A sum of squares for a Heisenberg magnet on an infinite decorated chain of three sites per cell

Site i has spin sᵢ and spin vector Sᵢ (ħ = 1). H is the sum of h over all shifts of the site numbers by multiples of 3. Enclose the ground-state energy per cell, e₀, for
  (a) h = 3S₁·S₂ + 3S₁·S₄ + 2S₁·S₅ + S₂·S₃ + 2S₃·S₄ + 3S₃·S₅, with all spins 1/2
  (b) h = 4S₁·S₂ + 3S₁·S₄ + 5S₁·S₅ + 3S₂·S₃ + 3S₃·S₄ + 5S₃·S₅, with all spins 1/2

Bounds are rounded outwards (lower ones down, upper ones up). Percentages come from the rounded numbers as printed.

(a) The aim is to write the energy as a constant plus squares A†A, whose means cannot be negative. Write [i j] for 4Sᵢ·Sⱼ. For spins ½, [i j]² = 3 − 2[i j] and [i j][j k] + [j k][i j] = 2[i k]. H is unchanged by shifts. Average the ground state over them, and write ≃ between operators that then have equal means. Let K = 4h = 3[1 2] + 3[1 4] + 2[1 5] + [2 3] + 2[3 4] + 3[3 5], and take
  A₁ = [3 7] + [5 7]
    A₁² = 6 − 2[3 7] + 2[3 5] − 2[5 7] ≃ 6 − 2[3 7] + 2[3 5] − 2[2 4]
  A₂ = 10 + 2[1 5] + 3[3 5] + 2[4 5] + 2[5 6]
    A₂² = 163 + 32[1 5] + 42[3 5] + 32[4 5] + 32[5 6] + 12[1 3] + 8[1 4] + 8[1 6] + 12[3 4] + 12[3 6] + 8[4 6] ≃ 163 + 32[1 5] + 42[3 5] + 32[1 2] + 32[2 3] + 20[1 3] + 8[1 4] + 8[1 6] + 12[3 4] + 12[3 6]
  A₃ = 7 + 2[1 4] + 2[3 4] + 2[4 5] − [4 6] + [4 7]
    A₃² = 91 + 20[1 4] + 20[3 4] + 20[4 5] − 16[4 6] + 12[4 7] + 8[1 3] + 8[1 5] − 4[1 6] + 4[1 7] + 8[3 5] − 4[3 6] + 4[3 7] − 4[5 6] + 4[5 7] − 2[6 7] ≃ 91 + 32[1 4] + 18[3 4] + 20[1 2] − 8[1 3] + 8[1 5] − 4[1 6] + 4[1 7] + 8[3 5] − 4[3 6] + 4[3 7] − 4[2 3] + 4[2 4]
Let W = 4A₁² + A₂² + 2A₃², and compare it with the energy term by term:
operator | coefficient in W | in 24K
[1 2] | 32 + 2·20 = 72 | 72
[1 4] | 8 + 2·32 = 72 | 72
[1 5] | 32 + 2·8 = 48 | 48
[2 3] | 32 + 2·(−4) = 24 | 24
[3 4] | 12 + 2·18 = 48 | 48
[3 5] | 4·2 + 42 + 2·8 = 66 | 72
[3 7] | 4·(−2) + 2·4 = 0 | 0
[2 4] | 4·(−2) + 2·4 = 0 | 0
[1 3] | 20 + 2·(−8) = 4 | 0
[1 6] | 8 + 2·(−4) = 0 | 0
[3 6] | 12 + 2·(−4) = 4 | 0
[1 7] | 2·4 = 8 | 0
1 | 4·6 + 163 + 2·91 = 369 | 0
So 24K ≃ W − 369 + 6[3 5] − 4[1 3] − 4[3 6] − 8[1 7]. As ⟨W⟩ ≥ 0 and each bracket is −3 or 1, 4e₀ ≥ (−369 − 18 − 4 − 4 − 8)/24 = −403/24 ≥ −16.7917.

For an upper bound, take the state, repeated every six sites, with
  the singlets S₁·S₄ = S₃·S₅ = S₆·S₈ = −3/4
A bond between separate factors of the state gives ⟨Sᵢᶻ⟩⟨Sⱼᶻ⟩. Two cells give e₀ ≤ [3·(−3/4) + 3·(−3/4) + 3·(−3/4)]/2 = −27/8 = −3.375.

Hence −4.1980 ≤ e₀ ≤ −3.375, a gap of 24% of the trial energy's depth below the spectrum's mean (at 0). A ring of 12 sites gives −3.862 (uncertified).

(b) Average as before. Let K = 4h = 4[1 2] + 3[1 4] + 5[1 5] + 3[2 3] + 3[3 4] + 5[3 5], and take
  A₁ = 11 + 3[1 5] + 3[3 5] + 2[4 5] + 2[5 6]
    A₁² = 199 + 48[1 5] + 48[3 5] + 36[4 5] + 36[5 6] + 18[1 3] + 12[1 4] + 12[1 6] + 12[3 4] + 12[3 6] + 8[4 6] ≃ 199 + 48[1 5] + 48[3 5] + 36[1 2] + 36[2 3] + 26[1 3] + 12[1 4] + 12[1 6] + 12[3 4] + 12[3 6]
  A₂ = 4[1 6] + 4[3 6] + 7[4 6] + 2[5 6]
    A₂² = 255 − 32[1 6] + 32[1 3] + 56[1 4] + 16[1 5] − 32[3 6] + 56[3 4] + 16[3 5] − 98[4 6] + 28[4 5] − 8[5 6] ≃ 255 − 32[1 6] − 66[1 3] + 56[1 4] + 16[1 5] − 32[3 6] + 56[3 4] + 16[3 5] + 28[1 2] − 8[2 3]
Let W = 11A₁² + 4A₂²:
operator | in W | in 120K
[1 2] | 11·36 + 4·28 = 508 | 480
[1 4] | 11·12 + 4·56 = 356 | 360
[1 5] | 11·48 + 4·16 = 592 | 600
[2 3] | 11·36 + 4·(−8) = 364 | 360
[3 4] | 11·12 + 4·56 = 356 | 360
[3 5] | 11·48 + 4·16 = 592 | 600
[1 3] | 11·26 + 4·(−66) = 22 | 0
[1 6] | 11·12 + 4·(−32) = 4 | 0
[3 6] | 11·12 + 4·(−32) = 4 | 0
1 | 11·199 + 4·255 = 3209 | 0
So 120K ≃ W − 3209 − 28[1 2] + 4[1 4] + 8[1 5] − 4[2 3] + 4[3 4] + 8[3 5] − 22[1 3] − 4[1 6] − 4[3 6]. Thus 4e₀ ≥ (−3209 − 28 − 12 − 24 − 4 − 12 − 24 − 22 − 4 − 4)/120 = −3343/120 ≥ −27.8584.

For an upper bound, take the state, repeated every six sites, with
  S₄ + S₅ (spin 1) and S₁ + S₃ (spin 1) coupled to spin 0, with scalar product −2
  the singlet S₆·S₈ = −3/4
In a group of sites at its largest spin p, Sᵢ acts as sᵢ/p times the group's spin, and an inner bond gives sᵢsⱼ. Two cells give e₀ ≤ [3·(−1/2) + 5·(−1/2) + 3·(−1/2) + 5·(−1/2) + 4·(1/4) + 5·(−3/4)]/2 = −43/8 = −5.375.

Hence −6.9646 ≤ e₀ ≤ −5.375, a gap of 30% of the trial energy's depth below the spectrum's mean (at 0). A ring of 12 sites gives −6.002.